An acceptor in a spherical valence band without spin–orbit coupling in an exchange field

The Luttinger parameters are γ₁ = 1 and γ₂ = γ₃ = −0.2. With spin-1 matrices J, in effective atomic units, H = 0.1p² + 0.6(p·J)² − J_z − 1/r. Enclose E, the lowest level with F_z = L_z + J_z = 0 and even parity, in the 3D continuum.

Bounds are rounded outwards (lower ones down, upper ones up). Gaps and percentages come from the printed numbers.

The bands' inverse masses are 1.4 and 0.2. At p = 0 the states J_z = 1, 0, −1 have energies −1, 0 and 1, so the lowest edge is E₀ = −1. The kinetic energy is ½p·Gp for a 9×9 matrix G, whose symmetric choice has eigenvalues −1, 0.8 (×5) and 2 (×3). The momenta commute, so 0.6iε_abc J_c can be added to G_ab for free, which makes them 0.2 (×6) and 2.6 (×3).

The kinetic energy is at least 0.1p², and the sector's lowest Coulomb level has n = 1, so E ≥ −1/(2·0.2·1²) − 1 ≥ −3.50000. From above, the trial function e^(−λr) with nℓ, m, spin = 1s, 0, 0 has ⟨H⟩ = 0.5λ² − λ, and λ = 1 gives E ≤ −0.5.

To prove E ≥ ε, show that H − ε has no negative eigenvalue. For a share t of the kinetic energy, write H − ε = [t(p² + λ²)/2 − 1/r] + W. The bracket is diagonal in the Sturmians, which are Coulomb functions with the common exponent λ and ⟨1/r⟩ = 1. Its entries are tλn − 1, with n = radial nodes + ℓ + 1, so only the first few are negative. W is a sum of squares ‖Xψ‖². Projecting each Xψ on a few Sturmians can only lower it, and leaves a finite matrix (Bazley–Fox).

Take t = 0.19, λ = 3.5 and ε = −2.16376, so that W = ½p·(G − 0.19)p + diag(0.00001, 1.00001, 2.00001). Drop the last term, which is positive. Let c₁ to c₁₀ be ψ's coefficients on (nℓ, m, spin) = (1s, 0, 0), (2s, 0, 0), (3s, 0, 0), (3d, 1, −1), (3d, 0, 0), (3d, −1, 1), (4s, 0, 0), (4d, 1, −1), (4d, 0, 0), (4d, −1, 1). The bracket is nonnegative on all others, and on these it gives
  −0.335c₁² + 0.33c₂² + 0.995c₃² + 0.995c₄² + 0.995c₅² + 0.995c₆² + 1.66c₇² + 1.66c₈² + 1.66c₉² + 1.66c₁₀².
Projected on n ≤ 3, the term in p·(G − t)p adds
  1.276(c₁ + (√2/3)c₂ − (√3/3)c₃ − (40√2/81)c₄ + (80√6/243)c₅ − (40√2/81)c₆ − (1/3)c₇ − (40√3/243)c₈ + 0.3292c₉ − (40√3/243)c₁₀)²
  + 1.418(c₂ − (√2/2)c₇ − (20√6/81)c₈ + (40√2/81)c₉ − (20√6/81)c₁₀)²
  + 1.919(c₄ − 0.004681c₅ − 0.9809c₆ + (√6/6)c₈ − 0.001911c₉ − 0.4005c₁₀)²
  + 0.03133(c₅ − (20√3/61)c₆ + (√6/6)c₉ − (10√2/61)c₁₀)²
  + 0.06231(c₆ + (√6/6)c₁₀)²
  + 1.599(c₈ − 0.004681c₉ − 0.9809c₁₀)²
  + 0.02611(c₉ − (20√3/61)c₁₀)²
  + 0.05193(c₁₀)².
The sum has the diagonal 0.941, 2.03, 1.42, 3.54, 1.86, 3.54, 2.51, 4.20, 2.52, 4.20. Eliminating c₁₀ down to c₁ gives the pivots 4.20, 2.40, 3.45, 2.04, 3.25, 1.64, 2.41, 1.13, 0.926, 0.021. With no negative pivots, E ≥ −2.16376.

Now every square is projected on n ≤ N + 1 and ℓ ≤ max ℓ + 1. The upper bound is Rayleigh–Ritz's on n ≤ N, with its own λ, and both are checked in interval arithmetic.
N | max ℓ | functions | λ | t | lower | upper | gap/binding | seconds, given λ
1 | 0 | 1 | 2.8 | 0.196 | −1.78 | −0.50 | 15 | 0.1
2 | 1 | 2 | 2.3 | 0.194 | −1.52 | −0.50 | 12 | 0.1
3 | 2 | 6 | 1.9 | 0.198 | −1.39 | −1.053 | 3.9 | 0.1
5 | 4 | 17 | 1.5 | 0.198 | −1.27 | −1.064 | 2.4 | 0.2
7 | 5 | 31 | 1.5 | 0.17 | −1.20 | −1.077 | 1.4 | 0.2
10 | 6 | 64 | 1.2 | 0.19 | −1.137 | −1.0837 | 0.61 | 0.2
14 | 7 | 104 | 1 | 0.198 | −1.113 | −1.0862 | 0.31 | 0.2
20 | 8 | 200 | 1 | 0.19 | −1.0961 | −1.0871 | 0.10 | 0.4
28 | 10 | 358 | 1 | 0.18 | −1.0910 | −1.0873 | 0.042 | 0.8
40 | 13 | 634 | 1 | 0.17 | −1.0888 | −1.0873 | 0.017 | 2
The binding energy obeys 0.0873 ≤ E₀ − E ≤ 0.0888, and relative gaps use its lower end. The earlier lower bounds fall short of the best upper one by 2760% (heaviest mass) and 1230% (the worked projection).

Keeping only the lowest angular momenta, at N = 20 and the same λ, with t searched afresh:
max ℓ | its weight in ψ at N = 40 (uncertified) | lower | upper
0 | 0.4806 | none found | −0.5000
2 | 0.5125 | none found | −1.0841
4 | 0.0068 | −1.0962 | −1.0870
6 | 7.3e-5 | −1.0961 | −1.0871

The best Ritz function's moments (uncertified), with the first trial's in brackets, are ⟨1/r⟩ ≈ 1.53 (1.00), ⟨r⟩ ≈ 1.73 (1.50), ⟨p²⟩ ≈ 5.77 (1.00), ⟨J_z⟩ ≈ 0.321 (0) and ⟨J_z²⟩ ≈ 0.432 (0).

Other levels, bounded the same way:
sector | level | lower | upper | level − E ≥ | ≤
F_z = 1, even | 1 | −1.71881 | −1.71865 | −0.63151 | −0.62985
F_z = 1, odd | 1 | −1.115656 | −1.115651 | −0.028356 | −0.026851
F_z = 0, odd | 1 | −1.157999 | −1.157996 | −0.070699 | −0.069196

Varying the coefficient of −J_z:
coefficient of −J_z | E₀ | binding at least | at most
0 | 0 | 1.01225 | 1.01239
0.5 | −0.5 | 0.52558 | 0.52596
1 | −1 | 0.0873 | 0.0888
2 | −2 | 0.054487 | 0.054489
4 | −4 | 0.054107 | 0.054111